Moment hierarchy for the spin-1/2 Heisenberg model on the rhombus-decorated square lattice

Spins 1/2 sit on the infinite square lattice with every bond replaced by two paths of two bonds. Its 2D cell has five sites (A, B1 to B4), and B1(0,1) is B1 shifted by (0,1) cells. Each cell's eight bonds are equivalent, with J = 1: A–B1, A–B1(0,1), A–B2, A–B2(1,0), A–B3, A–B3(−1,0), A–B4, A–B4(0,1).
H = Σ J Sᵢ·Sⱼ counts each bond once, with ħ = 1. Bound the ground-state energy per site, e.

Bounds and proved ranges are rounded outwards (lower ends down, upper ends up), and a tiny safety margin can shift even round values. Gaps and percentages come from the printed numbers.

Let c be the mean of ⟨S·S⟩ over the bonds. Then e = 1.6 c. Squares give a first bound. Their four-spin terms cancel by S×S = iS, and an unbonded pair is given its extreme S·S.
Let S be A's spin, and L the sum over B1, B1(0,1), B2, B2(1,0), B3, B3(−1,0), B4, B4(0,1). For U = −5S − 0.5 L + iS×L and V = 2.5 + S·L,
  0 ≤ U†·U + V² = 25 + 18S·L + L².
On average S·L = 8c and L² ≤ 20, so 144c ≥ −45.
Multiplying by 1/90 gives e ≥ −0.5000.

Any state bounds e from above. These repeat a unit along the given cell vectors, perhaps with commuting or disjoint gates on top, so that interval arithmetic can evaluate them on the infinite lattice.
optimized unit | repeated by | e ≤
five unentangled spins | (1,0) (0,1) | −0.4 + 10⁻⁶
five spins with 8 commuting gates exp(−iθSᶻSᶻ), one a bond, in local axes | (1,0) (0,1) | −0.4878
one 15-site cluster | (1,1) (1,−2) | −0.4629
one 15-site cluster joined by three 4-site gates | (1,1) (1,−2) | −0.4917

The matrix ⟨P†Q⟩ over any list of operators is positive semidefinite in every state. A ground state averaged over symmetries keeps its energy, so entries can be equated under translations and 16 point operations, and many vanish or coincide by spin symmetries and time reversal. Optimizing over the remaining entries, or moments, is a semidefinite program, whose dual certificate is verified in interval arithmetic. Lists are centred on A and B1, with 1 included, and reach is the sum of an operator's sites' distances from the centre, in bonds. For example, with A, B1, B2 as sites 0 to 2, the matrix's real part, summed over components, includes
P \ Q | S₀ | S₁ | S₂ | iS₀×S₁ | iS₀×S₂
S₀ | 3/4 | c | c | −c | −c
S₁ | c | 3/4 | ⟨S₁·S₂⟩ | c | 0
S₂ | c | ⟨S₁·S₂⟩ | 3/4 | 0 | c
iS₀×S₁ | −c | c | 0 | 3/8 − (1/2)c | (1/2)⟨S₁·S₂⟩
iS₀×S₂ | −c | 0 | c | (1/2)⟨S₁·S₂⟩ | 3/8 − (1/2)c

rung | operators added (how many at each centre) | moments | e ≥ | relative gap to −0.4917 | seconds
1 | Sᵢ to reach 1 (9+3) | 7 | −1.2001 | 144% | <0.1
2 | Sᵢ to reach 6 (97+112) | 113 | −1.2001 | 144% | 0.2
3 | Sᵢ·Sⱼ on bonds to reach 7 (64+64) | 196 | −0.7447 | 51% | 0.4
4 | Sᵢ×Sⱼ on bonds to reach 5 (40+28) | 285 | −0.5512 | 12% | 0.8
5 | rank-2 SᵢSⱼ on bonds to reach 5 (40+28) | 285 | −0.5512 | 12% | 0.8
6 | products of spins two steps apart to reach 2 (96+42) | 647 | −0.4954 | 0.75% | 2
7 | three-spin products to reach 3 (144+60) | 1348 | −0.4939 | 0.45% | 5
8 | Sᵢ×Sⱼ on bonds to reach 11 (144+144); rank-2 SᵢSⱼ on bonds to reach 7 (64+64); products of spins two steps apart to reach 4 (240+186); three-spin products to reach 5 (160+232) | 4442 | −0.4935 | 0.37% | 61
Rank 2 is the symmetric traceless part of the tensor product, and pairs two steps apart get all three products. Three-spin products live on connected triples, as Sᵢ(Sⱼ·Sₖ) and Sᵢ·(Sⱼ×Sₖ). The levels of an eight-arm star require 8c ≥ −2.5, but rungs 1, 2, 3, 4 and 5 have −6.001, −6.001, −3.724, −2.756 and −2.756. Rung 6 has −2.477.

Starting from rung 7's −0.4939, each group of operators is either dropped or extended by one shell, and the extensions' gains were used to choose rung 8:
operators | e ≥ if dropped | next reach (how many) | moments | e ≥ if extended
Sᵢ | −0.4945 | 7 (153+126) | 1607 | −0.4939
Sᵢ·Sⱼ on bonds | −0.4939 | 9 (104+92) | 1473 | −0.4939
Sᵢ×Sⱼ on bonds | −0.4985 | 7 (64+64) | 1556 | −0.4937
rank-2 SᵢSⱼ on bonds | −0.4939 | 7 (64+64) | 1556 | −0.4939
products of spins two steps apart | −0.4946 | 4 (240+186) | 2108 | −0.4937
three-spin products | −0.4954 | 4 (160+64) | 1468 | −0.4939
Dropping Sᵢ×Sⱼ on bonds costs most, 0.0046 or 209% of that rung's gap. Adding Sᵢ·Sⱼ on bonds gained 0.4554 at first, but none of that is lost by dropping them now.

Rung 8 raises the −0.5000 worked out above to −0.4935, with a separate certificate that isn't printed. So −0.4935 ≤ e ≤ −0.4917. Quantum Monte Carlo on 980 sites at temperature 1/40 gives an uncertified −0.4922 ± 0.0001. Minimizing and maximizing a mean under rung 7 and e ≤ −0.4917 bounds it too.
symmetry-averaged mean | rung 8, uncertified | proved range
S·S on A–A(1,0) (2 steps) | 0.187 | 0.161 to 0.210
S·S on A–B1(1,0) (3 steps) | −0.197 | −0.223 to −0.170
S·S on A–B1(0,−1) (3 steps) | −0.197 | −0.229 to −0.163
S·S on A–A(1,1) (4 steps) | 0.164 | 0.111 to 0.215
S·S on A–A(2,0) (4 steps) | 0.163 | 0.097 to 0.221

At other values of the spin S, rung 7 and a state with commuting gates, its repeating unit and angles chosen afresh for each row, give these bounds, beside the rung's uncertified means, all divided by S²:
S | e/S² ≥ | e/S² ≤ | relative gap | c | S·S on A–A(1,0)
1 | −1.7854 | −1.7678 | 1.0% | −1.12 | 0.86
3/2 | −1.7229 | −1.7101 | 0.75% | −1.08 | 0.90
2 | −1.6918 | −1.6819 | 0.59% | −1.06 | 0.93
5/2 | −1.6733 | −1.6652 | 0.49% | −1.05 | 0.94
3 | −1.6610 | −1.6542 | 0.41% | −1.04 | 0.95